Bazley against Temple for masses 3/2, 1 and 10 and charges −3/4, −1 and 10

In the 3D continuum (ħ = 1), three particles with masses 3/2, 1 and 10 and charges −3/4, −1 and 10 have
H = p₁²/3 + p₂²/2 + p₃²/20 + 3/(4r₁₂) − 15/(2r₁₃) − 10/r₂₃.
E is the bottom of the spectrum at zero total momentum.

Final and intermediate bounds are rounded outwards (lower ones down, upper ones up), with the masses around a fixed centre rounded up. Gaps come from the printed bounds.

1. Bazley's projection. Since p₃² = (p₁ + p₂)² = p₁²/10 − p₂²/9 + (10/9)(0.9p₁ + p₂)², the kinetic energy is at least that of masses 1.48 and 1.02 around a fixed centre. Without 3/(4r₁₂) the ground state is exp(−11.1r₁₃ − 10.2r₂₃), at −333/8 − 51 = −741/8, and the next level is 999/32 higher. That alone gives E ≥ −92.625. The bare ground state has ⟨r₁₂⟩ = 3/22.2 + 3/20.4 − (3·11.1² + 7·11.1·10.2 + 3·10.2²)/(2·21.3³) ≤ 0.2060, so by Cauchy–Schwarz 3/(4r₁₂) is at least (3/4)/0.2060 times its projector. That lifts this one state and leaves the next level where it is.
E ≥ −741/8 + min((3/4)/0.2060, 999/32) = −73323/824 ≥ −88.985. It also shows that H's second level is at least −61.407.

2. Unscreened exponents. For ψ = exp(−9.78r₁₃ − 9.09r₂₃),
Hψ/ψ = −82.110675 − 0.002/r₁₃ − 0.001/r₂₃ + 3/(4r₁₂) − 8.89002·cos θ, with θ the angle at 3.
1/r₁₃ has mean and standard deviation 9.78, and 1/r₂₃ has 9.09; cos θ has mean 0 and variance 1/3. These are independent. Particle 2's cloud has the potential 1/r − (9.09 + 1/r)e^(−18.18r), and ⟨1/r₁₂²⟩ = ∫k dk/((1 + k²/382.5936)(1 + k²/330.5124))².
⟨1/r₁₂⟩ = 9.78·9.09·(9.78² + 3·9.78·9.09 + 9.09²)/18.87³ ≈ 5.88742
⟨1/r₁₂²⟩ = 2·88.9002²·178.2765/13.0203² − 8·88.9002⁴·ln(9.78/9.09)/13.0203³ ≈ 59.1717, so Var(1/r₁₂) ≈ 24.510
⟨1/(r₁₂r₁₃)⟩ = 9.78²·9.09·27.96/18.87² ≈ 68.2708, so their covariance is about 10.692
⟨1/(r₁₂r₂₃)⟩ = 9.09²·9.78·28.65/18.87² ≈ 65.0201, so their covariance is about 11.503
⟨cos θ/r₁₂⟩ = 88.9002²/18.87³ ≈ 1.1762
H's mean is −82.110675 − 0.002·9.78 − 0.001·9.09 + (3/4)·5.88742, between −77.724 and −77.723, so E ≤ −77.723. Its variance, about (0.002·9.78)² + (0.001·9.09)² + 8.89002²/3 + (9/16)·24.510 − 0.003·10.692 − 0.0015·11.503 − 13.33503·1.1762, is at most 24.40.
Temple's inequality, mean − variance/(second level − mean), gives E ≥ −77.724 − 24.40/(77.723 − 61.407) ≥ −79.220.

3. Screened exponents. For ψ = exp(−9.5r₁₃ − 8.9r₂₃),
Hψ/ψ = −58621/750 − 13/(60r₁₃) − 0.21/r₂₃ + 3/(4r₁₂) − 8.455·cos θ.
1/r₁₃ has mean and standard deviation 9.5, and 1/r₂₃ has 8.9.
⟨1/r₁₂⟩ = 9.5·8.9·(9.5² + 3·9.5·8.9 + 8.9²)/18.4³ ≈ 5.74266
⟨1/r₁₂²⟩ = 2·84.55²·169.46/11.04² − 8·84.55⁴·ln(9.5/8.9)/11.04³ ≈ 56.2948, so Var(1/r₁₂) ≈ 23.317
⟨1/(r₁₂r₁₃)⟩ = 9.5²·8.9·27.3/18.4² ≈ 64.7686, so their covariance is about 10.213
⟨1/(r₁₂r₂₃)⟩ = 8.9²·9.5·27.9/18.4² ≈ 62.0115, so their covariance is about 10.902
⟨cos θ/r₁₂⟩ = 84.55²/18.4³ ≈ 1.1476
H's mean is −58621/750 − (13/60)·9.5 − 0.21·8.9 + (3/4)·5.74266, between −77.782 and −77.781, so E ≤ −77.781. Its variance, about ((13/60)·9.5)² + (0.21·8.9)² + 8.455²/3 + (9/16)·23.317 − 0.325·10.213 − 0.315·10.902 − 12.6825·1.1476, is at most 23.37.
Temple's inequality gives E ≥ −77.782 − 23.37/(77.781 − 61.407) ≥ −79.210.

4. Retuned exponents, aimed at Temple's bound. For ψ = exp(−9.65r₁₃ − 9r₂₃),
Hψ/ψ = −1925927/24000 − 61/(600r₁₃) − 0.1/r₂₃ + 3/(4r₁₂) − 8.685·cos θ.
1/r₁₃ has mean and standard deviation 9.65, and 1/r₂₃ has 9.
⟨1/r₁₂⟩ = 9.65·9·(9.65² + 3·9.65·9 + 9²)/18.65³ ≈ 5.81963
⟨1/r₁₂²⟩ = 2·86.85²·174.1225/12.1225² − 8·86.85⁴·ln(9.65/9)/12.1225³ ≈ 57.8156, so Var(1/r₁₂) ≈ 23.948
⟨1/(r₁₂r₁₃)⟩ = 9.65²·9·27.65/18.65² ≈ 66.6246, so their covariance is about 10.465
⟨1/(r₁₂r₂₃)⟩ = 9²·9.65·28.3/18.65² ≈ 63.5977, so their covariance is about 11.221
⟨cos θ/r₁₂⟩ = 86.85²/18.65³ ≈ 1.1628
H's mean is −1925927/24000 − (61/600)·9.65 − 0.1·9 + (3/4)·5.81963, between −77.764 and −77.763, so E ≤ −77.763. Its variance, about ((61/600)·9.65)² + (0.1·9)² + 8.685²/3 + (9/16)·23.948 − 0.1525·10.465 − 0.15·11.221 − 13.0275·1.1628, is at most 21.96.
Temple's inequality gives E ≥ −77.764 − 21.96/(77.763 − 61.407) ≥ −79.107.

Result: −79.107 ≤ E ≤ −77.781. Relative to the trial state's total binding, 77.781, the gaps are 19.1% (no repulsion), 14.4% (Bazley), 1.9% (Temple, unscreened exponents), 1.8% (Temple, screened exponents) and 1.7% (Temple, retuned exponents). A large basis gives −77.904 (uncertified), 1.203 above the lower bound and 0.123 below the upper. By Eckart's inequality, the ground state's weight in exp(−9.5r₁₃ − 8.9r₂₃) is at least (77.781 − 61.407)/(79.107 − 61.407) ≥ 0.925.

Second case. Three particles with masses 3/2, 1 and 10 and charges −3/2, −1 and 10 have
H = p₁²/3 + p₂²/2 + p₃²/20 + 3/(2r₁₂) − 15/r₁₃ − 10/r₂₃.

1. Bazley's projection. Since p₃² = (p₁ + p₂)² = p₁²/2 − p₂² + 2((1/2)p₁ + p₂)², the kinetic energy is at least that of masses 1.40 and 10/9 around a fixed centre. Without 3/(2r₁₂) the ground state is exp(−21r₁₃ − 100r₂₃/9), at −315/2 − 500/9 = −3835/18, and the next level is 125/3 higher. That alone gives E ≥ −213.06. The bare ground state has ⟨r₁₂⟩ = 3/42 + 3/(200/9) − (3·21² + 7·21·(100/9) + 3·(100/9)²)/(2·(289/9)³) ≤ 0.1562, so by Cauchy–Schwarz 3/(2r₁₂) is at least (3/2)/0.1562 times its projector.
E ≥ −3835/18 + min((3/2)/0.1562, 125/3) ≥ −203.46. It also shows that H's second level is at least −171.39.

2. Unscreened exponents. For ψ = exp(−19.6r₁₃ − 9.09r₂₃),
Hψ/ψ = −115624073/600000 + 2/(75r₁₃) − 0.001/r₂₃ + 3/(2r₁₂) − 17.8164·cos θ, with θ the angle at 3.
1/r₁₃ has mean and standard deviation 19.6, and 1/r₂₃ has 9.09; cos θ has mean 0 and variance 1/3. These are independent. Particle 2's cloud has the potential 1/r − (9.09 + 1/r)e^(−18.18r), and ⟨1/r₁₂²⟩ = ∫k dk/((1 + k²/1536.64)(1 + k²/330.5124))².
⟨1/r₁₂⟩ = 19.6·9.09·(19.6² + 3·19.6·9.09 + 9.09²)/28.69³ ≈ 7.55412
⟨1/r₁₂²⟩ = 2·178.164²·466.7881/301.5319² − 8·178.164⁴·ln(19.6/9.09)/301.5319³ ≈ 100.021, so Var(1/r₁₂) ≈ 42.956
⟨1/(r₁₂r₁₃)⟩ = 19.6²·9.09·37.78/28.69² ≈ 160.279, so their covariance is about 12.218
⟨1/(r₁₂r₂₃)⟩ = 9.09²·19.6·48.29/28.69² ≈ 95.0123, so their covariance is about 26.345
⟨cos θ/r₁₂⟩ = 178.164²/28.69³ ≈ 1.3442
H's mean is −115624073/600000 + (2/75)·19.6 − 0.001·9.09 + (3/2)·7.55412, between −180.87 and −180.86, so E ≤ −180.86. Its variance, about ((2/75)·19.6)² + (0.001·9.09)² + 17.8164²/3 + (9/4)·42.956 + 0.08·12.218 − 0.003·26.345 − 53.4492·1.3442, is at most 131.8.
Temple's inequality, mean − variance/(second level − mean), gives E ≥ −180.87 − 131.8/(180.86 − 171.39) ≥ −194.79.

3. Screened exponents. For ψ = exp(−19.4r₁₃ − 8r₂₃),
Hψ/ψ = −269207/1500 − 19/(150r₁₃) − 1.2/r₂₃ + 3/(2r₁₂) − 15.52·cos θ.
1/r₁₃ has mean and standard deviation 19.4, and 1/r₂₃ has 8.
⟨1/r₁₂⟩ = 19.4·8·(19.4² + 3·19.4·8 + 8²)/27.4³ ≈ 6.835166
⟨1/r₁₂²⟩ = 2·155.2²·440.36/312.36² − 8·155.2⁴·ln(19.4/8)/312.36³ ≈ 82.51624, so Var(1/r₁₂) ≈ 35.797
⟨1/(r₁₂r₁₃)⟩ = 19.4²·8·35.4/27.4² ≈ 141.9697, so their covariance is about 9.3675
⟨1/(r₁₂r₂₃)⟩ = 8²·19.4·46.8/27.4² ≈ 77.39741, so their covariance is about 22.716
⟨cos θ/r₁₂⟩ = 155.2²/27.4³ ≈ 1.1709
H's mean is −269207/1500 − (19/150)·19.4 − 1.2·8 + (3/2)·6.835166, between −181.28 and −181.27, so E ≤ −181.27. Its variance, about ((19/150)·19.4)² + (1.2·8)² + 15.52²/3 + (9/4)·35.797 − 0.38·9.3675 − 3.6·22.716 − 46.56·1.1709, is at most 119.2.
Temple's inequality gives E ≥ −181.28 − 119.2/(181.27 − 171.39) ≥ −193.35.

4. Retuned exponents, aimed at Temple's bound. For ψ = exp(−19.5r₁₃ − 8.5r₂₃),
Hψ/ψ = −185.5 − 0.05/r₁₃ − 0.65/r₂₃ + 3/(2r₁₂) − 16.575·cos θ.
1/r₁₃ has mean and standard deviation 19.5, and 1/r₂₃ has 8.5.
⟨1/r₁₂⟩ = 19.5·8.5·(19.5² + 3·19.5·8.5 + 8.5²)/28³ ≈ 7.17115
⟨1/r₁₂²⟩ = 2·165.75²·452.5/308² − 8·165.75⁴·ln(19.5/8.5)/308³ ≈ 90.4942, so Var(1/r₁₂) ≈ 39.069
⟨1/(r₁₂r₁₃)⟩ = 19.5²·8.5·36.5/28² ≈ 150.475, so their covariance is about 10.638
⟨1/(r₁₂r₂₃)⟩ = 8.5²·19.5·47.5/28² ≈ 85.3591, so their covariance is about 24.404
⟨cos θ/r₁₂⟩ = 165.75²/28³ ≈ 1.2515
H's mean is −185.5 − 0.05·19.5 − 0.65·8.5 + (3/2)·7.17115, between −181.25 and −181.24, so E ≤ −181.24. Its variance, about (0.05·19.5)² + (0.65·8.5)² + 16.575²/3 + (9/4)·39.069 − 0.15·10.638 − 1.95·24.404 − 49.725·1.2515, is at most 99.55.
Temple's inequality gives E ≥ −181.25 − 99.55/(181.24 − 171.39) ≥ −191.36.

Result: −191.36 ≤ E ≤ −181.27. Relative to the trial state's total binding, 181.27, the gaps are 17.5% (no repulsion), 12.2% (Bazley), 7.5% (Temple, unscreened exponents), 6.7% (Temple, screened exponents) and 5.6% (Temple, retuned exponents). A large basis gives −181.50 (uncertified). By Eckart's inequality, the ground state's weight in exp(−19.4r₁₃ − 8r₂₃) is at least (181.27 − 171.39)/(191.36 − 171.39) ≥ 0.49.